Proving the ground-state spin of a seven-site cluster with 11 bonds as the repulsion varies

The seven sites have one orbital each, and the 11 bonds are 1–2–…–7, 1–3, 1–4, 1–7, 2–4 and 2–7. The Hamiltonian is H = −Σ tᵢⱼhᵢⱼ + U Σ nᵢ↑nᵢ↓, where hᵢⱼ = Σσ (c†ᵢσ cⱼσ + h.c.) hops along a bond. The hopping tᵢⱼ is 0.5 on 1–3 and 2–3, and 1 on the other bonds.

E(S) is the finite model's lowest energy with four electrons and total spin S. Which spin is lowest at each point of 1 ≤ U ≤ 4?

Lower bounds are rounded down, intervals where the spin is proved are rounded inwards, and those that contain a crossing outwards. Percentages come from the printed intervals.

The one-electron levels are −3.097, −1.117, −0.823, 0.509, 1, 1.704 and 1.823, so four free electrons close a shell below a gap of 0.294. Values on a grid prove nothing in between, but each E is a minimum of functions linear in U, and so is concave. It therefore lies above the chord through any two lower bounds, between their points, and below the straight line ⟨H(U)⟩ of any one trial state, whose slope is that state's number of doubly occupied sites. The lower bounds below come from verified Cholesky factorizations (the numbers of multiplets are 196 for S = 0 and 210 for S = 1; 0.1 s in all), and the lines from the lowest state at each point, rounded upwards.

U | E(0) ≥ | line above E(0) | E(1) ≥ | line above E(1) | other spins ≥
1 | −7.8780 | −8.3422 + 0.4643U | −7.7750 | −8.0981 + 0.3232U | −4.5274
1.95 | −7.4962 | −8.1734 + 0.3474U | −7.4960 | −8.0146 + 0.266U | −4.5274
2 | −7.4790 | −8.1637 + 0.3424U | −7.4828 | −8.0092 + 0.2633U | −4.5274
4 | −6.9476 | −7.7706 + 0.2058U | −7.0503 | −7.7536 + 0.1759U | −4.5274

The lines above E(1) from U = 2 and 4 meet at U ≈ 2.9245, at a height of −7.2392. The nearest rival chord, under E(0), is at −7.2334 there and clears both ends too, so S = 1 on that whole interval. The points were chosen one at a time, each near the middle of a long stretch that was still open. Using every interval's chords and the lines from its two ends, they decide this much:

point added | proved | share of the range left open
1 and 4 | S = 0 on (1, 1.46); S = 1 on (3.24, 4) | 59%
2 | S = 0 on (1, 1.92); S = 1 on (1.98, 4) | 2.0%
1.95 | S = 0 on (1, 1.9494) and (1.95, 1.9502); S = 1 on (1.9539, 4) | 0.14%

The singlet and the triplet cross somewhere in 1.9502 ≤ U ≤ 1.9539. At U = 1.95 their lines' slopes are 0.3474 and 0.266, so raising U favours the triplet.